Ground-state bootstrap of an anharmonic well in a magnetic field

A spinless particle of unit mass and charge moves in ℝ², with ħ = 1, in a uniform field B = 1 across the plane. H = ½(p − A)² + V, with A = ½B(−y, x) and
  V = (x² − 1)² + 0.5(y − x²/2)².
Bound the ground energy E₀ on both sides.

Bounds, including those on trial energies, are rounded outwards (lower ones down, upper ones up). Widths, growth factors and percentages come from the printed numbers, and keep two significant digits.

Expanded,
  H = 0.5p_x² + 0.5p_y² − 0.5xp_y + 0.5yp_x + 1.125x⁴ − 0.5x²y − 1.875x² + 0.625y² + 1.
Means are averaged over the symmetry x → −x with complex conjugation. The equations of motion are
  i[H, x] = p_x + 0.5y
  i[H, y] = p_y − 0.5x
  i[H, p_x] = 0.5p_y − 4.5x³ + xy + 3.75x
  i[H, p_y] = −0.5p_x + 0.5x² − 1.25y
and stationarity gives
  O = x: ⟨p_x⟩ + 0.5⟨y⟩ = 0
  O = p_y: −0.5⟨p_x⟩ + 0.5⟨x²⟩ − 1.25⟨y⟩ = 0
  O = xy: ⟨xp_y⟩ + ⟨yp_x⟩ − 0.5⟨x²⟩ + 0.5⟨y²⟩ = 0
  O = xp_x: ⟨p_x²⟩ + 0.5⟨xp_y⟩ + 0.5⟨yp_x⟩ − 4.5⟨x⁴⟩ + ⟨x²y⟩ + 3.75⟨x²⟩ = 0
  O = yp_y: ⟨p_y²⟩ − 0.5⟨xp_y⟩ − 0.5⟨yp_x⟩ + 0.5⟨x²y⟩ − 1.25⟨y²⟩ = 0
No operator lowers the ground energy, so ⟨O†[H, O]⟩ ≥ 0:
  O = x − iy: −⟨xp_y⟩ + ⟨yp_x⟩ + 0.5⟨x²⟩ + 0.5⟨y²⟩ + 1 ≥ 0
  O = p_x + ip_y: −0.5⟨p_x²⟩ − 0.5⟨p_y²⟩ + 4.5⟨x³p_y⟩ + 0.5⟨x²p_x⟩ − ⟨xyp_y⟩ − 3.75⟨xp_y⟩ − 1.25⟨yp_x⟩ + 6.75⟨x²⟩ − 0.5⟨y⟩ − 1.25 ≥ 0
  O = p_x − ip_y: 0.5⟨p_x²⟩ + 0.5⟨p_y²⟩ − 4.5⟨x³p_y⟩ − 0.5⟨x²p_x⟩ + ⟨xyp_y⟩ + 3.75⟨xp_y⟩ + 1.25⟨yp_x⟩ + 6.75⟨x²⟩ − 0.5⟨y⟩ − 1.25 ≥ 0
  O = p_x − ix: −⟨p_x²⟩ + 0.5⟨xp_y⟩ − 0.5⟨yp_x⟩ − 4.5⟨x⁴⟩ + ⟨x²y⟩ + 10.5⟨x²⟩ − 0.5⟨y⟩ − 1.375 ≥ 0
  O = p_y − iy: −⟨p_y²⟩ + 0.5⟨xp_y⟩ − 0.5⟨yp_x⟩ + 0.5⟨x²y⟩ − 1.25⟨y²⟩ + 1.125 ≥ 0
Products of x and p are Weyl-ordered.

The lowest Landau level and V ≥ 0 give E₀ ≥ 0.5. With mixed moments, H equals 0.7 + v†Gv, where the positive pivots of G's Gaussian elimination show that it is a sum of squares:
  v = (ip_y, p_x, y, x², ix, 1), G = [0.5, 0.29, 0.546, −0.201, −0.25, 0; 0.29, 0.5, 0.25, 0, −0.304, 0; 0.546, 0.25, 0.625, −0.25, −0.241, 0; −0.201, 0, −0.25, 1.125, 0.044, −1.04; −0.25, −0.304, −0.241, 0.044, 0.205, 0; 0, 0, 0, −1.04, 0, 1.15], pivots ≈ 0.50, 0.33, 0.015, 1.0, 0.0038, 0.068
So E₀ ≥ 0.7.

By themselves, squares O†O with O above weight 2 add nothing, since their leading terms can't cancel. They count in the rows that impose both ⟨O†O⟩ ≥ 0 and ⟨O†[H, O]⟩ ≥ 0. The weights are 1 for x and 2 for y and each momentum. The table has the least and greatest ⟨H⟩ that the constraints allow, for all O up to a weight, from exactly checked semidefinite duals. The width between them is relative to E₀ − min V ≈ 1.53.

constraints | free moments | lower | upper | width | seconds
squares only | 11 | 0.77 | none | — | 0.01
both, weight 2 | 5 | 0.77 | 1.74 | 0.63 | 0.03
both, weight 3 | 11 | 1.489 | 1.72 | 0.15 | 0.04
both, weight 4 | 19 | 1.52657 | 1.5284 | 0.0012 | 0.1
both, weight 5 | 34 | 1.5268032 | 1.526838 | 2.3×10⁻⁵ | 0.3
both, weight 6 | 46 | 1.52681003 | 1.52681006 | 2.0×10⁻⁸ | 1

A trial state with 46 oscillator states a mode gives E₀ ≤ 1.52681005. With constraints left out at weight 4, each bound's distance from the opposite end of the best interval, [1.52681003, 1.52681005], grows by the factor in brackets:

restriction | lower | upper
momenta appear in no product | 1.463 (×270) | 1.74 (×130)
no product of two momenta | 1.5217 (×21) | 1.608 (×51)
no O above weight 2 mixes variables | 1.499 (×120) | 1.64 (×71)
⟨O†[H, O]⟩ ≥ 0 only to weight 3, stationarity kept | 1.502 (×100) | 1.72 (×120)
⟨O†O⟩ only to weight 3 | 1.5217 (×21) | 1.599 (×45)

With ⟨H⟩ at most the trial state's energy, the constraints bound other means, beside uncertified values.

mean of | certified at weight 4 | an optimum with squares only
L = xp_y − yp_x | [0.0659, 0.0674] | 0.27
x² + y² | [1.0652, 1.0677] | 1.71
y | [0.26954, 0.27055] | 0.52
x² − y² | [0.0128, 0.0146] | 0.36
(x² + y²)² | [2.1022, 2.1090] | not fixed

The trial states (x + iy)ᵐ exp(−(x² + y²)/4v) have energies
  m = 0: 0.25/v + 1 − 1.25v + 3.375v² ≤ 1.665 at v = 0.41
  m = 1: 0.5/v + 0.5 − 2.5v + 10.125v² ≤ 2.292 at v = 0.34
At B = 0, weight 4 and a trial state put the ground energy in [1.40458, 1.40473], so the diamagnetic shift is in [0.122080, 0.122231]. Keeping the zero-field state adds B²⟨x² + y²⟩/8 ≈ 0.1441, which is 18% above the shift's upper bound. In other fields, at weight 4:

B | E₀ | ⟨xp_y − yp_x⟩
0.5 | [1.43616, 1.43686] | [0.0322, 0.0329]
1.5 | [1.6646, 1.6696] | [0.107, 0.126]
2 | [1.836, 1.850] | [0.168, 0.241]